The lowest band of an electron near a hard edge in a reversing magnetic field

H = −∂²/∂x² + (−i∂/∂y − A(x))² acts in the continuum half-plane, with ψ = 0 at x = 0. The field B = A′ is −1 for 0 < x < 1.5 and 1 for x > 1.5, and A(0) = 0. Enclose E, the bottom of the spectrum.

Bounds are rounded outwards (lower ones down, upper ones up), and the least values of G and the parabolas' minima are rounded down. Gaps come from the printed numbers.

Here A = −x and x − 3 in turn. For ψ = e^(iky)f(x), the potential for f is (A − k)², with lowest level E(k). The commutator of the two velocities gives H ≥ B ≥ −1. Keeping some kinetic energy, H ≥ −0.6975∂²/∂x² + 0.55B, a potential with steps −0.55 and 0.55 whose spectrum starts above 0.481.

From above, take f = 4x − x² on 0 < x < 4, and 0 elsewhere.
x | ∫f² | ∫f′² | ∫Af² | ∫A²f²
0 to 1.5 | 1503/160 | 21/2 | −6399/640 | 51759/4480
1.5 to 4 | 2375/96 | 65/6 | −6125/384 | 47125/2688
The best k is ⟨A⟩ ≈ −0.7602, with energy 0.6250 + 0.8521 − 0.5779, so E ≤ 0.900.

At k = −0.8, for any continuous F, expanding ∫(f′ + Ff)² ≥ 0 bounds E(k) by the least of G = F′ − F² + (A + 0.8)².
x | F | G | least
0 to 0.25 | −2 + 3.88x | 0.52 + 13.92x − 14.0544x² | 0.520
0.25 to 0.5 | −1.35 + 1.28x | 0.0975 + 1.856x − 0.6384x² | 0.521
0.5 to 0.75 | −1.17 + 0.92x | 0.1911 + 0.5528x + 0.1536x² | 0.505
0.75 to 1 | −1.05 + 0.76x | 0.2975 − 0.004x + 0.4224x² | 0.532
1 to 1.25 | −0.85 + 0.56x | 0.4775 − 0.648x + 0.6864x² | 0.515
1.25 to 1.5 | −0.55 + 0.32x | 0.6575 − 1.248x + 0.8976x² | 0.500
1.5 to 1.75 | −0.55 + 0.32x | 4.8575 − 4.048x + 0.8976x² | 0.522
1.75 to 2 | −0.83 + 0.48x | 4.6311 − 3.6032x + 0.7696x² | 0.503
2 to 2.25 | −1.07 + 0.6x | 4.2951 − 3.116x + 0.64x² | 0.524
2.25 to 2.5 | −1.07 + 0.6x | 4.2951 − 3.116x + 0.64x² | 0.502
2.5 to 2.75 | −1.07 + 0.6x | 4.2951 − 3.116x + 0.64x² | 0.505
2.75 to 3 | −0.96 + 0.56x | 4.4784 − 3.3248x + 0.6864x² | 0.526
3 to 3.25 | −0.48 + 0.4x | 5.0096 − 4.016x + 0.84x² | 0.521
3.25 to 3.5 | 0.56 + 0.08x | 4.6064 − 4.4896x + 0.9936x² | 0.510
above 3.5 | −2.66 + x | −1.2356 + 0.92x | 1.984
So E(−0.8) ≥ 0.500, against an uncertified estimate of 0.809.

Outside −4 ≤ k ≤ 2.5, |A − k| ≥ 2.5 for 0 ≤ x ≤ 1.5. Any zero of A − k then has 2.5 magnetic lengths of uniform field on each side. Cut out with Neumann ends, that oscillator starts above 0.98|B|, and the potential is higher everywhere else, so E(k) ≥ 0.98. In between, E(k) − k² is a minimum of functions linear in k, so it's concave and lies above its chords. Fine step potentials bound E(k) at each node:
k | E(k) ≥ | parabola below E back to the last node (rounded) | its minimum
−4 | 9.503 | – | –
−1 | 0.836 | k² + 2.1110k + 1.9470 | 0.832 at −1.06
−0.8 | 0.808 | k² + 1.6600k + 1.4960 | 0.807 at −0.83
−0.73 | 0.809 | k² + 1.5443k + 1.4034 | 0.807 at −0.772
−0.6 | 0.822 | k² + 1.4300k + 1.3200 | 0.808 at −0.72
−0.4 | 0.862 | k² + 1.2000k + 1.1820 | 0.822 at −0.6
0 | 0.949 | k² + 0.6175k + 0.9490 | 0.853 at −0.31
0.6 | 0.995 | k² − 0.5233k + 0.9490 | 0.880 at 0.26
1.2 | 0.999 | k² − 1.79333k + 1.71100 | 0.906 at 0.90
1.8 | 0.999 | k² − 3.0000k + 3.1590 | 0.909 at 1.50
2.5 | 0.999 | k² − 4.3000k + 5.4990 | 0.876 at 2.15
The weakest stretch, −1 to −0.8, gives E ≥ 0.807.

Finite elements at k = −0.775 give E ≤ 0.808279. Adding nodes where the bound is weakest, with each E(k) bounded to five places:
nodes | weakest k | lower | gap/max abs(B) | seconds
2 | −0.10 | −5.8 | 6.6 | 0.4
4 | −0.93 | 0.08 | 0.73 | 0.7
7 | −0.56 | 0.63 | 0.18 | 1
11 | −0.77 | 0.80763 | 6.5e-4 | 2
14 | −0.76 | 0.808183 | 9.6e-5 | 2
With 14 nodes, the parabolas stay above the unrounded upper bound outside [−0.8, −0.73], so any minimizing k lies there.

At k = −0.775, ⟨x⟩ ≈ 2.00, ⟨(A − k)²⟩ ≈ 0.282 and E″ ≈ 1.0, and the regions hold 0.2669 and 0.7331 of the state (uncertified). The band dips at least 0.191 below the bulk Landau level 1.